Gap of a deformed AKLT model on a decorated snub square lattice

Put a spin 5/2 on each vertex of degree 5 of the snub square lattice (the hubs), and 4 spins 1 along each edge. Ω is the valence-bond state with one spin-½ singlet on each bond, and with its amplitudes multiplied by √6/3 for each spin 1 in the state Sᶻ = 0. H sums, over neighbouring pairs, the projector on their states that never occur in Ω, which is its unique ground state. Bound the gap Δ on all large tori.

All bounds and ranges are rounded outwards (lower limits down, upper ones up). The percentage width comes from the printed bounds.

A star is a hub with ℓ sites on each leg. Its zero-energy states are labelled by a free spin ½ at the end of each leg. Their Gram matrix is the hub's symmetrizer, with each site multiplying its leg's σᶻ by −1/2 and σˣ, σʸ by −1/4. Normalized to mean 1, it has the eigenvalues
ℓ = 1: 123/160 (×10), 141/160 (×8), 173/160 (×8), 523/480 (×2), 317/240 (×2), 91/48 (×2)
ℓ = 2: 7815/8192 (×10), 3939/4096 (×8), 0.9746 (×2), 2123/2048 (×8), 1613/1536 (×2), 931/768 (×2)

Neighbouring stars share 2ℓ − 4 sites. Let δ be the cosine of the least nonzero angle between their zero-energy spaces, which such Gram matrices determine. The projectors P on the stars' excited states obey {P,P′} ≥ −δ(P + P′), and other pairs commute. So ΣP has a gap of at least 1 − 5δ:
ℓ | shared sites b | (1/2)ᵇ, for comparison | δ ≤ | 1 − 5δ ≥ | seconds, including any work on the star's gap below
3 | 2 | 0.250 | 0.251 | −0.255 | 0.7
4 | 4 | 0.0625 | 0.0626 | 0.687 | 1

The star with ℓ = 1 can be diagonalized. Its lowest sectors:
Sᶻ | states | zero modes | next level ≥
1/2 | 216 | 10 | 0.1695
3/2 | 191 | 5 | 0.133
5/2 | 147 | 1 | 0.0848
7/2 | 96 | 0 | 0.0454
9/2 | 51 | 0 | 0.3295
Longer legs are glued on one at a time, each sharing one site with the star. Parts with gaps e and e′, whose zero-energy spaces meet at cosine d, have a joint gap of at least [e + e′ − √((e − e′)² + 4ee′d²)]/2. A star's terms add up to at least eP, and no bond lies in more than two stars, so H ≥ (e/2)ΣP.
For ℓ = 4, a leg has e′ ≥ 0.3873. The steps have d ≤ 0.533, 0.52, 0.512, 0.499, 0.498 and leave e ≥ 0.0313, 0.0223, 0.0161, 0.0119, 0.00887. So Δ ≥ 0.00887 × 0.687/2 ≥ 0.00304.

Upper bound. Act on Ω with Σ(−1)ⁱuᵢOᵢ over the spins 1 of one edge, which by symmetry gives a state orthogonal to it. On that edge and its two hubs, Ω is an unknown mixture within 25 zero-energy states, so the trial energy lies between the extreme eigenvalues of a problem of that size:
O | u | trial energy
Sᶻ | 1, 1, 1, 1 | 0.201 to 0.322
Sᶻ | 5, 4, 4, 5 | 0.195 to 0.324
S⁺ | 1, 1, 1, 1 | 0.479 to 0.574
S⁺ | 5, 3, 3, 5 | 0.465 to 0.585

So the model is gapped, with 0.00304 ≤ Δ ≤ 0.322, a width of 99% of the upper bound.